The Neumann gap of a polyomino of 22 squares

· · A B · · ·
· · · C D E ·
· F G H I J K
· · L M N O ·
P Q R S T U ·
· · V · · · ·

With ∂ψ/∂n = 0 on the boundary of these 22 unit squares, the continuum −∇² has λ₁ = 0. Bound λ₂. Where is its eigenfunction steepest?

Bounds are rounded outwards (lower ones down, upper ones up). Widths come from the printed bounds.

Let m be the mean of ψ on a square. Over adjacent pairs, Σ(m − m′)² ≤ ∫|∇ψ|², and the variance within the squares is at most ∫|∇ψ|²/π². Adding the variances between and within them gives 1/λ₂ ≤ 1/a + 1/π², where a is the gap of the squares' graph Laplacian.

Dropping DI, EJ, LM, MN, NO, RS, ST and TU leaves a tree. Join every pair of squares by its path. By Cauchy–Schwarz, 22/a is at most the largest total length of the paths through one link.

link | smaller side | sizes | each side's summed distances to it | total length
GH | FGLPQRV | 7, 15 | 14, 32 | 7×15 + 15×14 + 7×32 = 539
HI | IJKNOTU | 7, 15 | 11, 35 | 7×15 + 15×11 + 7×35 = 515
GL | LPQRV | 5, 17 | 8, 48 | 5×17 + 17×8 + 5×48 = 461
LR | PQRV | 4, 18 | 4, 65 | 4×18 + 18×4 + 4×65 = 404
CH | ABCDE | 5, 17 | 6, 42 | 5×17 + 17×6 + 5×42 = 397
IJ | JKOU | 4, 18 | 4, 53 | 4×18 + 18×4 + 4×53 = 356
QR | PQ | 2, 20 | 1, 84 | 2×20 + 20×1 + 2×84 = 228
JO | OU | 2, 20 | 1, 72 | 2×20 + 20×1 + 2×72 = 204
BC | AB | 2, 20 | 1, 62 | 2×20 + 20×1 + 2×62 = 184
CD | DE | 2, 20 | 1, 62 | 2×20 + 20×1 + 2×62 = 184
IN | NT | 2, 20 | 1, 58 | 2×20 + 20×1 + 2×58 = 176
HM | MS | 2, 20 | 1, 50 | 2×20 + 20×1 + 2×50 = 160
PQ | P | 1, 21 | 0, 104 | 21 + 104 = 125
OU | U | 1, 21 | 0, 92 | 21 + 92 = 113
RV | V | 1, 21 | 0, 86 | 21 + 86 = 107
AB | A | 1, 21 | 0, 82 | 21 + 82 = 103
DE | E | 1, 21 | 0, 82 | 21 + 82 = 103
NT | T | 1, 21 | 0, 78 | 21 + 78 = 99
JK | K | 1, 21 | 0, 74 | 21 + 74 = 95
MS | S | 1, 21 | 0, 70 | 21 + 70 = 91
FG | F | 1, 21 | 0, 60 | 21 + 60 = 81

So a ≥ 2/49 and λ₂ ≥ 0.0406. The full Laplacian has the diagonal (1, 2, 3, 3, 2, 1, 3, 4, 4, 4, 1, 3, 4, 4, 3, 1, 2, 4, 3, 3, 2, 1). With 0.185 taken off it, the pivots are 0.815, 0.588, 1.11, 1.92, 1.29, 0.815, 1.59, 1.70, 1.47, 0.864, −0.343, 3.77, 7.21, 4.99, 2.94, 0.815, 0.588, 1.69, 1.97, 2.21, 1.06, 0.0074. Only K's is negative, so a > 0.185 and λ₂ ≥ 0.181. From above, try a bilinear ψ with these corner values:

  ·   · −15 −14 −13   ·   ·   ·
  ·   · −15 −12 −10  −9  −9   ·
  ·   3   2  −3  −6  −8  −8  −8
  ·   3   3   2  −2  −5  −7  −9
 24  21  12   6   2  −2  −3   ·
 24  21  15  11   3  −1  −2   ·
  ·   ·  14  15   ·   ·   ·   ·

Summed from A to V, ∫|∇ψ|² = (34 + 52 + 280 + 48 + 6 + 4 + 124 + 196 + 112 + 34 + 10 + 352 + 192 + 148 + 88 + 54 + 360 + 250 + 286 + 102 + 12 + 52)/6 = 466, ∫ψ² = (7072 + 5428 + 2296 + 2472 + 2604 + 274 + 94 + 280 + 1048 + 1780 + 2308 + 1360 + 240 + 184 + 694 + 18252 + 10890 + 4480 + 1228 + 60 + 150 + 6826)/36 = 1945 and ∫ψ = 3/4. Without its mean, ψ gives λ₂ ≤ 0.240. On triangles of diameter h, Crouzeix–Raviart elements with Liu's correction, and conforming linear ones, give these lower and upper bounds:

h | edges | lower | upper | width/upper | time
1 | 147 | 0.197 | 0.242 | 19% | 8 ms
1/2 | 558 | 0.209 | 0.228 | 8.3% | 20 ms
1/4 | 2172 | 0.2149 | 0.2217 | 3.1% | 40 ms
1/8 | 8568 | 0.2169 | 0.2196 | 1.2% | 0.3 s (also bounding λ₃ to λ₆)

As the last mesh also gives λ₃ ≥ 0.362, the level is simple. An accurate trial state spends these percentages of its kinetic energy in each square, uncertified:

 ·  ·  1  3  ·  ·  ·
 ·  ·  ·  9  2 <1  ·
 · <1  5  8  3  2 <1
 ·  · 11  7  4  2  ·
 2 13 13  9  3  1  ·
 ·  ·  2  ·  ·  ·  ·

L, Q and R take 37% of it, on 14% of the area.